Boundary terms in a cluster bound for the spinless t–V model on a chain with triangles and four sites per cell at n = 1/2

Spinless fermions move on an infinite one-dimensional lattice with sites A, B, C and D in each cell. Each cell's bonds, with the far end's cell offset in brackets, are of five types:
  α: A–C, C–A(1)
  β: A–D, D–A(1)
  γ: B–D
  δ: C–D
  ζ: C–C(1)
Coordination numbers are 4 for A and D, 1 for B, and 5 for C.

  H = Σ_bonds [−t T_ij + V q_i q_j],

with T_ij = c†_i c_j + h.c. and q_i = n_i − ½. Here t = 1 and V = −1. There are n = 1/2 fermions per site, or 2 per cell, and e is the ground-state energy per site.

Take the cluster C0 D0 A1 B1 C1 D1 A2 C2 D2, with sites numbered 1 to 9 in that order. Sites are named by position, so B1 is site B of cell 1. Which equalities between the means of equivalent operators raise its lower bound on e most, starting from equal weights?

Bounds are rounded outwards (lower ones down, upper ones up). Gaps and percentages come from the printed numbers.

Averaging a ground state over the lattice's symmetries keeps its energy and gives equivalent terms equal means. So if a cluster operator h has the same total coefficient, for each type of term, as one cell of H − μ Σ q_i, then 4e = ⟨h⟩, which is at least the lowest level λ of h over all sectors of particle number. Each bound has its own best μ, and a cluster's means refer to a mixture of the lowest states of h with the right density. The cluster has the bonds α 13 35 57 78, β 23 36 67 79, γ 46, δ 12 56 89, ζ 15 58. Equal weights give
  h = −0.5(T_13 + T_15 + T_23 + T_35 + T_36 + T_57 + T_58 + T_67 + T_78 + T_79) − T_46 − (1/3)(T_12 + T_56 + T_89) − 0.5(q_1 q_3 + q_1 q_5 + q_2 q_3 + q_3 q_5 + q_3 q_6 + q_5 q_7 + q_5 q_8 + q_6 q_7 + q_7 q_8 + q_7 q_9) − q_4 q_6 − (1/3)(q_1 q_2 + q_5 q_6 + q_8 q_9) − μ[0.5(q_3 + q_7) + q_4 + (1/3)(q_1 + q_2 + q_5 + q_6 + q_8 + q_9)],
and e ≥ −0.7407 at μ ≈ 0.47. The largest sector has 126 states. Some of the means that should agree are (uncertified)
  T_13 0.447, T_35 0.359;
  q_1 q_3 −0.025, q_3 q_5 −0.010;
  T_23 0.519, T_36 0.371;
  T_12 0.436, T_56 0.208;
  q_1 −0.100, q_5 −0.121;
  q_2 −0.078, q_6 0.0002.

Upper bounds come from trial states. Uncorrelated sites, filled at random, have energy 0. A Hartree–Fock state with about equal densities on equivalent sites gives e ≤ −0.6758. Matrix-product states of bond dimension 16, 40 and 100 give e ≤ −0.6843, −0.6854 and −0.6855. A gap is the distance from a lower bound to −0.6855, relative to the energy 0.6855 gained over the uncorrelated sites.

If operators F and G are equivalent in the lattice, a multiple of F − G may be added to h, and the best one forces ⟨F⟩ = ⟨G⟩. Below, operators are averaged over the permutations generated by (1 8)(2 9)(3 7). For the five types of operator whose means disagree most, among simple ones on up to three orbitals, imposing just the most violated relation gives
  T_12 − T_56, with mean 0.228: e ≥ −0.7380;
  q_6 T_35 − q_2 T_13, with mean 0.149: e ≥ −0.7400;
  T_23 − T_36, with mean 0.148: e ≥ −0.7356;
  q_5 T_36 − q_1 T_23, with mean 0.097: e ≥ −0.7341;
  q_5 T_16 − q_1 T_25, with mean 0.091: e ≥ −0.7401.
Each step below makes such trials and keeps the best, reoptimizing all coefficients. An arrow is a translation, and ~ another symmetry.
step | F | G | their sites | ⟨F⟩, ⟨G⟩ before | both after | lower bound | its rise as a share of the starting gap
1 | q_5 T_36 | q_1 T_23 | C1 A1 D1 ~ C0 D0 A1 | −0.074, −0.171 | −0.123 | −0.7341 | 12%
2 | q_1 | q_5 | C0 → C1 | −0.045, −0.168 | −0.093 | −0.7286 | 10%
3 | T_23 | T_36 | D0 A1 ~ A1 D1 | 0.544, 0.334 | 0.411 | −0.7220 | 12%
4 | q_5 T_16 | q_1 T_25 | C1 C0 D1 ~ C0 D0 C1 | −0.057, −0.106 | −0.069 | −0.7213 | 1.3%
5 | T_13 | T_35 | C0 A1 ~ A1 C1 | 0.540, 0.412 | 0.431 | −0.7179 | 6.2%
6 | q_6 T_25 | q_2 T_16 | D1 D0 C1 ~ D0 C0 D1 | 0.009, −0.018 | 0.002 | −0.7170 | 1.6%
7 | T_12 | T_56 | C0 D0 → C1 D1 | 0.404, 0.357 | 0.357 | −0.7166 | 0.7%
8 | q_2 q_3 | q_3 q_6 | D0 A1 ~ A1 D1 | −0.006, −0.025 | −0.021 | −0.7158 | 1.4%
9 | q_2 T_56 | q_6 T_12 | D0 C1 D1 ~ D1 C0 D0 | 0.008, −0.029 | −0.021 | −0.7146 | 2.2%
10 | q_1 q_2 | q_5 q_6 | C0 D0 → C1 D1 | −0.004, −0.022 | −0.019 | −0.7137 | 1.6%
11 | q_1 q_3 | q_3 q_5 | C0 A1 ~ A1 C1 | −0.019, −0.028 | −0.025 | −0.7133 | 0.7%
12 | q_1 T_56 | q_5 T_12 | C0 C1 D1 ~ C1 C0 D0 | −0.024, −0.036 | −0.031 | −0.7131 | 0.4%
13 | q_2 T_35 | q_6 T_13 | D0 A1 C1 ~ D1 C0 A1 | 0.015, −0.005 | 0.002 | −0.7125 | 1.1%
14 | q_2 q_5 | q_1 q_6 | D0 C1 ~ C0 D1 | −0.005, −0.010 | −0.008 | −0.7125 | 0%
15 | q_2 | q_6 | D0 → D1 | −0.017, −0.024 | −0.023 | −0.7124 | 0.2%

At step 5 the largest mismatch, 0.130 between q_2 and q_6, would have gained 0.0011, against 0.0034 for the one kept. Steps 1, 4, 6, 9, 12, 13 and 14 bring in operators that h did not contain. Rounded to three decimals, the final certificate, at μ = 0.365, adds to h
  0.108(q_5 T_36 − q_1 T_23) − 0.033(q_1 − q_5) + 0.604(T_23 − T_36) + 0.241(q_5 T_16 − q_1 T_25) + 0.497(T_13 − T_35) − 0.033(q_6 T_25 − q_2 T_16) + 0.382(T_12 − T_56) + 0.717(q_2 q_3 − q_3 q_6) + 0.264(q_2 T_56 − q_6 T_12) + 0.65(q_1 q_2 − q_5 q_6) + 0.438(q_1 q_3 − q_3 q_5) + 0.237(q_1 T_56 − q_5 T_12) + 0.187(q_2 T_35 − q_6 T_13) + 0.167(q_2 q_5 − q_1 q_6) + 0.066(q_2 − q_6).
With 0, 1, 2, … fermions the lowest levels are about −1.02, −2.30, −2.65, −2.849, −2.849, −2.850, −2.850, −2.821, −2.62, −2.48. The proved minimum gives e ≥ −2.8501/4 ≥ −0.7126. A separate certificate, not shown, has less rounded coefficients, and its own minimum over all particle numbers gives −0.7124.

Optimizing the weights of H's terms imposes 8 relations and gives −0.7140. Whole families add to that:
family | more relations | lower bound | share of that gap closed
+ q_k T_ij | 14 | −0.7122 | 6.3%
+ T_ij | 1 | −0.7134 | 2.1%
+ q_k q_i q_j | 4 | −0.7135 | 1.8%
+ q_i q_j | 1 | −0.7138 | 0.7%
+ the families on up to two orbitals together | 2 | −0.7133 | 2.5%
+ the families on up to three orbitals together | 20 | −0.7122 | 6.3%
The single families' largest mismatches at the optimized weights are q_1 T_56 −0.022 against q_5 T_12 −0.043; T_25 −0.051 against T_16 −0.110; q_1 q_2 q_5 0.005 against q_1 q_5 q_6 0.0003; q_2 q_5 −0.005 against q_1 q_6 −0.014.
The last row took 0.3 s from a warm start, and the 15 chosen relations reach 99.3% of its gain over their starting point.

The gap 0.0267 of the best bound splits among the terms of H by the difference of their uncertified means:
term | coefficient per site | mean in the bound | in the best trial state | part of the gap
T_ij on α bonds | −0.5 | 0.4281 | 0.4314 | −0.002
q_i q_j on α bonds | −0.5 | −0.0233 | −0.0286 | 0.003
T_ij on β bonds | −0.5 | 0.4128 | 0.3690 | 0.022
q_i q_j on β bonds | −0.5 | −0.0240 | −0.0166 | −0.004
T_ij on γ bonds | −0.25 | 0.6491 | 0.6659 | −0.004
q_i q_j on γ bonds | −0.25 | −0.1042 | −0.1120 | 0.002
T_ij on δ bonds | −0.25 | 0.3626 | 0.3862 | −0.006
q_i q_j on δ bonds | −0.25 | −0.0192 | −0.0269 | 0.002
T_ij on ζ bonds | −0.25 | 0.3829 | 0.3149 | 0.017
q_i q_j on ζ bonds | −0.25 | −0.0102 | 0.0036 | −0.003

Result: −0.7122 ≤ e ≤ −0.6855, a gap of 3.9%. The lower bound comes from adding the family q_k T_ij, by a separate certificate that is not shown. The best mean-field energy found, −0.6758, is too high by 0.0097 to 0.0364.